A one-dimensional cluster ABC with contact forces

The real line holds one particle A of mass 5, one particle B of mass 9 and one particle C of mass 9. H = Σpᵢ²/2mᵢ + Σgᵢⱼδ(xᵢ − xⱼ) over three pairs (ħ = 1), where g(AB) = −4, g(AC) = −3 and g(BC) = 1. Is ABC stable, and where is the bottom E of its spectrum?

Decimal bounds, including those on the margin of stability, are rounded outwards (lower ones down, upper ones up). Percentages come from the printed bounds.

A pair of reduced mass μ has the cusp exp(−κ|x|), with κ = −μg: κ(AB) = 4 × 45/14 = 90/7, κ(AC) = 3 × 45/14 = 135/14 and κ(BC) = −1 × 9/2 = −9/2. So AB is bound at −½ × 90/7 × 4 = −180/7 and AC is bound at −½ × 135/14 × 3 = −405/28.

Hall–Post: the internal kinetic energy is the sum of the pairs' relative ones with weights (mᵢ + mⱼ)/23, and each weight divides that pair's energy. Dropping the BC repulsion leaves E ≥ −(180/7)/(14/23) − (405/28)/(14/23) = −25875/392 ≥ −66.0077.

Barta: E is at least the least Hψ/ψ of any positive ψ. The product ψ of the three cusps cancels every δ, and decays in each gap at the rate a = Σκ of the pairs spanning it. With vᵢ = −∂ᵢ ln ψ/mᵢ, the three orderings up to reflection have
ordering | a | v | Hψ/ψ = −Σ½mv² | probability
ABC | 45/2, 36/7 | −9/2, 27/14, 4/7 | −405/8 − 6561/392 − 72/49 = −13491/196 | 13/56
ACB | 45/2, 117/14 | −9/2, 11/7, 13/14 | −405/8 − 1089/98 − 1521/392 = −12861/196 | 1/7
BAC | 117/14, 36/7 | −13/14, 9/14, 4/7 | −1521/392 − 405/392 − 72/49 = −1251/196 | 5/8
The least value, in ABC, proves E ≥ −13491/196 ≥ −68.8317. The probabilities go as 1/Πa, and averaging gives E ≤ −5751/196 ≤ −29.3418.

The v need not be a gradient. Squaring ∂ᵢ + mᵢvᵢ proves E ≥ −max Σ½mv² whenever the separation speeds of two neighbours, before and after their exchange, add up to at least −2g: 8 for AB, 6 for AC and −2 for BC. The optimum rounds to this, with v reversed and negated in mirror images.
ordering | v | Σ½mv²
ABC | −3.45, 1.5, 0.41 | 40.6377
ACB | −3.48, 1.42, 0.51 | 40.52025
BAC | −2.29, 0.76, 1.86 | 40.61065
In ABC, for instance, AB has 4.95 + 3.05 = 8 with BAC and BC has −1.09 − 0.91 = −2 with ACB. Hence E ≥ −40.6377.

For an upper bound, let the rate in a gap depend freely on the two groups that it separates: a = 19.8 for A–BC, 13.6 for B–AC and 9.6 for C–AB.
ordering | probability, rounded to sum to 1 | v | Σ½mv² | contacts Σga
ABC | 0.3163 | −3.96, 17/15, 16/15 | 50.10 | −79.2 + 9.6 = −69.6
ACB | 0.2232 | −3.96, 31/45, 68/45 | 51.62 | −59.4 + 13.6 = −45.8
BAC | 0.4605 | −68/45, 0.8, 16/15 | 17.00 | −54.4 − 28.8 = −83.2
The unrounded entries give E ≤ −35.3527, and sums of 3, 8 and 24 such functions give −36.1321, −36.6611 and −36.7403 (0.76 s).

Against E ≤ −36.7403, relative gaps are 80% for Hall–Post, 87% for Barta and 10% for the unrounded v, whose bound is −40.5933 (9 ms). Dropping the BC repulsion lowers that to −45.161. Uncertified, the optimum's multipliers (and the trial state) give probability 0.317 (0.419) to BAC, 0.378 (0.337) to ABC and 0.305 (0.244) to ACB, while ⟨δ⟩ is 13.04 (12.70) for AB, 10.61 (9.36) for AC and 2.81 (5.39) for BC.

Thresholds are −180/7 for C + AB, −405/28 for B + AC and 0 for A + BC. So ABC is stable, by at least 11.0260 and at most 14.8791, against C + AB.